A Delsarte–Yudin test of a cyclic code of length 28 and dimension 6 over GF(2) as a ground state of −ln r on S²⁷

N = 64 classical particles lie on the unit sphere in ℝ²⁸, and r is the chord between two. The energy E sums −ln r over all 2016 pairs, and E₀ is its minimum. The candidate is the sequences of length 28 over GF(2) that obey the linear recurrence with characteristic polynomial z⁶ + z⁵ + z³ + 1, with each symbol replaced by ±1 and the whole vector normalized.

Bounds are rounded outwards (lower ones down, upper ones up). Unlike other decimals, differences from a bound (also as percentages) use its printed value, and shares of the slack are rounded so that they add up.

Words that differ in w places have the inner product 1 − (1/14)w. The code is linear, and listing it gives each word's partners as 7 at w = 12, 48 at w = 14, 7 at w = 16, 1 at w = 28.

With t = x·y = 1 − r²/2, a pair has f(t) = −½ ln(2 − 2t). The zonal polynomials of S²⁷ are P₁ = t, P₂ = (28t² − 1)/27, P₃ = (10t³ − t)/9, P₄ = (320t⁴ − 60t² + 1)/261, … Decimals are calculated from unrounded values, and then rounded.
t | partners n | f | P₂ | P₃ | P₄
−1 | 1 | −0.69314718 | 1 | −1 | 1
−1/7 | 7 | −0.41333929 | −1/63 | 13/1029 | −73/208887
0 | 48 | −0.34657359 | −1/27 | 0 | 1/261
1/7 | 7 | −0.26949825 | −1/63 | −13/1029 | −73/208887
So E/N = ½ Σ n f = −11.054271. The candidate's structure factors S_k = 1 + Σ n P_k are S₁ = 0, S₂ = 0, S₃ = 0, S₄ = 65024/29841, so it's a 3-design. Any configuration's S_k are sums of squares, and for h = Σ c_k P_k,
2E/N = 64c₀ − h(1) + Σ n (f − h) + Σ_(k≥1) c_k S_k.
A bound needs h ≤ f and c₁, c₂, … ≥ 0.

Interpolating f at its own −1, −1/7, −1/7, 0, 0, 1/7, 1/7 gives Newton coefficients −0.69314718, 0.32644254, 0.12956703, 0.079452086, 0.056780244, 0.049865022, 0.046481247, and h = −0.33716758 + 0.51827276 P₁ + 0.26579623 P₂ + 0.17723347 P₃ + 0.11904143 P₄ + 0.074116165 P₅ + 0.028805129 P₆. It proves E₀/N ≥ −11.2125, and misses the candidate by (c₄S₄ + c₆S₆)/2 ≈ 0.158.

In an ideal 3-design, the 63 partners would have Σt = −1, Σt² = 9/7, Σt³ = −1. Gauss quadrature puts them at the roots of 245t² + 189t − 2, that is at −0.7819, 0.0104, with weights 2.09, 60.91. Let h touch f nearby. The divided differences of f at −4/5, −4/5, 0, 0 are
order 0: −0.64046692, −0.64046692, −0.34657359, −0.34657359
order 1: 0.27777778, 0.36736667, 0.5
order 2: 0.11198611, 0.16579167
order 3: 0.067256948
Newton's products expand as
t + 4/5 = 4/5 + P₁
(t + 4/5)² = 473/700 + (8/5) P₁ + (27/28) P₂
(t + 4/5)²t = 2/35 + (37/50) P₁ + (54/35) P₂ + (9/10) P₃
So h = −0.33873083 + 0.50672569 P₁ + 0.21175447 P₂ + 0.060531253 P₃. The slack f − h = (t + 4/5)²t² f⁽⁴⁾(ξ)/24 is nonnegative, like every derivative of f. Hence E₀/N ≥ (64c₀ − h(1))/2 ≈ (64 × (−0.33873083) − 0.44028058)/2, and
−11.05953 ≤ E₀/N ≤ −11.05427.

These bounds differ by 0.00526, which is 1.2% of the 0.434 saved over random positions. Of the slack, 10.3% comes from t = −1, 25.1% from t = −1/7 and 64.6% from t = 1/7. The candidate is not a ground state: numerical descent reaches a verified E/N ≤ −11.05448, which is below the candidate's E/N by 0.00021, or 4.0% of the gap. So −11.05953 ≤ E₀/N ≤ −11.05448.

Lower degrees give −11.17 (degree 1, contacts at −0.016) and −11.069 (degree 2, contacts at −1, 0.005).